Two equal rooms joined by two doors

The hard box 0 < x < 14, 0 < y < 9 has a thin hard wall at x = 7, open for 0 < y < 4 and 5 < y < 9. Bound the lowest levels of the continuum −∇².

Bounds, including those on the lowest level's shift, are rounded outwards (lower ones down, upper ones up). Gaps and the shift come from the printed numbers.

Without the wall, the first levels are 277π²/15876 = 0.1722 and 130π²/3969 = 0.323267. With the doors shut, the first is 130π²/3969 = 0.323267. At energy E, the mode sin qy with q = mπ/9 has κ = √(q² − E), and with unit value at the wall and zero at both ends, its slope drops there by D = 2κ coth 7κ.

Weinstein's method lowers the levels by relaxing ψ = 0 on the wall to the single condition ∫gψ dy = 0. Take g = 2 on (4, 4.25), 1 on (4.25, 4.75) and 2 on (4.75, 5), so that G = ∫g sin qy dy = [2 cos(4q) − cos(17q/4) + cos(19q/4) − 2 cos(5q)]/q. At E = 0.253:

m | κ | D | G | G²/D ≤
1 | 0.36215i | −1.044 | 1.4905 | −2.127
3 | 0.9185 | 1.837 | −1.4156 | 1.091
5 | 1.6713 | 3.343 | 1.271 | 0.484
7 | 2.391 | 4.782 | −1.069 | 0.239
9 | 3.101 | 6.202 | 0.823 | 0.110
11 | 3.8066 | 7.613 | −0.552 | 0.041
13 | 4.510 | 9.020 | 0.276 | 0.009
15 | 5.212 | 10.42 | −0.013 | 0.001
17 | 5.913 | 11.83 | −0.219 | 0.005
19 | 6.613 | 13.23 | 0.405 | 0.013

The modes that the table skips have G = 0. The later terms add at most 0.128, for a total of at most −0.006. A negative total means that the constraint removes the one level below E, so λ₁ ≥ 0.253. From above, let ψ solve −∇²ψ = Eψ in each room. Across the doors it is piecewise linear, with 0 at the ends and 6 at 2, 5 at 3.5, 5 at 5.5 and 6 at 7. Its transform is F = [11/3 sin(2q) + 28/3 sin(7q/2) − 10 sin(4q) − 10 sin(5q) + 28/3 sin(11q/2) + 11/3 sin(7q)]/q². At E = 0.26:

m | κ | D | F | F²D ≤
1 | 0.37169i | −1.2408 | 20.9981 | −547.0
3 | 0.9147 | 1.8294 | 13.0747 | 312.8
5 | 1.669 | 3.338 | −6.108 | 124.6
7 | 2.3897 | 4.779 | 2.331 | 26.0
9 | 3.100 | 6.200 | −1.891 | 22.2
11 | 3.8057 | 7.611 | 0.996 | 7.6
13 | 4.509 | 9.018 | 0.589 | 3.2
15 | 5.211 | 10.42 | −1.204 | 15.2
17 | 5.912 | 11.82 | 0.924 | 10.1
19 | 6.613 | 13.23 | −0.739 | 7.3

The modes that the table skips have F = 0. The later terms add at most 12.1, for a total of at most −5.9. This has the sign of ∫|∇ψ|² − Eψ², so λ₁ ≤ 0.26. With several functions of each kind the sums become matrices, whose negative eigenvalues count the levels. The first row below starts afresh, with a constant g on each piece of wall and a single hat function in each door, and later rows subdivide these, most finely near the wall's tips. Levels that the first row already fixes to within 0.05% are left out.

functions g, ψ | λ₁ | λ₃ | λ₄ | λ₅ | λ₁'s gap/shift | time
1, 2 | 0.251 to 0.276 | 0.537 to 0.568 | 0.676 to 0.689 | 0.688 to 0.722 | 37% | 0.1 s
4, 6 | 0.2532 to 0.2579 | 0.5477 to 0.5549 | 0.6795 to 0.6889 | 0.6888 to 0.6893 | 6.9% | 0.1 s
8, 14 | 0.2544 to 0.2555 | 0.5487 to 0.5501 | 0.6817 to 0.6839 | 0.6888 to 0.6889 | 1.6% | 0.1 s
18, 28 | 0.25487 to 0.25498 | 0.5490 to 0.5493 | 0.6825 to 0.6828 | 0.6888 to 0.6889 | 0.16% | 0.2 s

The shift of λ₁ from the shut room is 0.06828 to 0.06840, and the table divides by the first. This shift is also the splitting from the lowest odd state, since that ignores the doors.